Grand potential of free fermions on the sodalite net with two types of bond at T = 1

The infinite sodalite net has sites A to F in each cell (r₁,r₂,r₃). With a bare letter meaning cell 0, the bonds of type 1 are the translates of A–D(1,0,0), A–E(0,0,−1), B–D, B–F(0,0,−1), C–E and C–F(1,0,0); those of type 2 are the translates of A–B, A–C, B–C(0,1,0), D–E(0,1,0), D–F and E–F. Spinless fermions hop with the one-particle matrix h, whose elements are −3 on type 1 and −1 on type 2, with site energies 1 on A and −1 on B, C, D, E, F measured from the chemical potential. With Boltzmann's constant 1, bound W = −1/3 − T ln 2 − Ω, where Ω is the grand potential per site.

Bounds are rounded outwards (lower ones down, upper ones up), and the gaps between them come from the printed numbers.

Over h's eigenvalues ε, Ω = ⟨ε⟩/2 − T⟨ln 2cosh(ε/2T)⟩. So W is the mean of g(x) = ln cosh((1/2)√x) over the spectrum of x = h². As a sum of T ln(1 + x/ν²) over Matsubara frequencies ν, g has derivatives of alternating sign. The largest absolute row sum of h is 9, so x ≤ 81.

Summing the squares in a row of hᵏ gives the diagonal of h²ᵏ.
At A, h²: 2×3² + 3×1² = 21; h⁴: 21² + 2×9² + 2×6² + 4×3² + 2×1² = 713; h⁶: 2×99² + 54² + 2×49² + 21² + 4×18² + 8×9² + 9×6² + 4×3² + 4×1² = 30069.
At B and C, h²: 2×3² + 3×1² = 21; h⁴: 21² + 2×9² + 4×6² + 4×3² + 2² + 2×1² = 789.
At D and E, h²: 2×3² + 3×1² = 21; h⁴: 21² + 2×9² + 3×6² + 4×3² + 2×2² + 2×1² = 757.
At F, h²: 2×3² + 3×1² = 21; h⁴: 21² + 2×9² + 4×6² + 4×3² + 2×2² + 2×1² = 793.

For k = 0, 1, …, the moments mₖ = ⟨xᵏ⟩ begin 1, 21, 2299/3, 35061, 1793329, 294496703/3, 16907258323/3, 335515354461. The means of (81 − x)xᵏ begin 60, 2804/3, 27012, 1046612, 141282244/3, 6946974620/3.

A Gauss, Radau or Lobatto rule replaces the spectrum by a few weighted nodes with the same moments up to order K, fixing none, one or both ends of x's range as nodes. The others are the roots of a polynomial that is orthogonal under the weight which vanishes at those ends. The rule integrates a Hermite interpolant of g, whose remainder has one sign, so rules with a node at 0 give lower bounds and the others upper bounds.
K = 1: Lobatto gives (20/27) g(0) + (7/27) g(81), so W ≥ 0.986.
   Gauss gives g(21), so W ≤ 1.609.
K = 2: Radau gives (976/2299) g(0) + 0.5755 g(2299/63), so W ≥ 1.340.
   Radau gives (675/736) g(701/45) + (61/736) g(81) ≈ 1.192 + 0.316, so W ≤ 1.508.
K = 3: Lobatto gives 0.3415 g(0) + 0.620755 g(28.9001) + 0.03778 g(81) ≈ 0 + 1.2411 + 0.1438, so W ≥ 1.384.
   Gauss, from the roots of 366x² − 21339x + 167641, gives 0.70592 g(9.3581) + 0.29408 g(48.945) ≈ 0.623 + 0.825, so W ≤ 1.448.
K = 4: Radau, from the roots of 167641x² − 12140433x + 163140828, gives 0.2247 g(0) + 0.5800 g(17.83) + 0.1953 g(54.59) ≈ 0 + 0.831 + 0.586, so W ≥ 1.417.
   Radau, from the roots of 210127x² − 10560798x + 69914589, gives 0.6367 g(7.845) + 0.3478 g(42.41) + 0.01545 g(81) ≈ 0.488 + 0.892 + 0.059, so W ≤ 1.439.

Gaps are relative to the last row's midpoint, W ≈ 1.43, and some odd K are skipped.
K | W ≥ | W ≤ | gap/W
5 | 1.4232 | 1.4326 | 0.66%
6 | 1.4273 | 1.4311 | 0.27%
7 | 1.4282 | 1.4300 | 0.13%
8 | 1.42894 | 1.42964 | 0.049%
10 | 1.42922 | 1.42937 | 0.010%
12 | 1.429284 | 1.429312 | 0.0020%
14 | 1.4292973 | 1.4293028 | 0.00038%
These rules and 14 exact moments took 1 s. The high-temperature series begins with about 2.6250 − 3.9913 + 12.174 − 47.257 ≈ −36.45, with growing terms. Over a range of T, K = 8 gives:
T | W ≥ | W ≤
4 | 0.603505 | 0.603506
2 | 1.014021 | 1.014026
1 | 1.42894 | 1.42964
1/2 | 1.7186 | 1.7268
1/4 | 1.876 | 1.897

Now reverse the hopping's sign on the D–E(0,1,0) bonds.
At A, h²: 2×3² + 3×1² = 21; h⁴: 21² + 2×9² + 2×6² + 4×3² + 2×1² = 713; h⁶: 2×99² + 54² + 2×49² + 21² + 2×18² + 8×9² + 5×6² + 4×3² + 4×1² = 29277.
At B and C, h²: 2×3² + 3×1² = 21; h⁴: 21² + 2×9² + 3×6² + 4×3² + 2² + 2×1² = 753.
At D and E, h²: 2×3² + 3×1² = 21; h⁴: 21² + 2×9² + 2×6² + 4×3² + 2×2² + 2×1² = 721.
At F, h²: 2×3² + 3×1² = 21; h⁴: 21² + 2×9² + 4×6² + 4×3² + 2×2² + 2×1² = 793.
The moments become 1, 21, 2227/3, 32469, 1573537, 242972063/3, …, first differing at m₂. With the same K for both models, it takes K = 5 to prove that this lowers Ω, by W ≥ 1.4337 against the old bound, W ≤ 1.4326.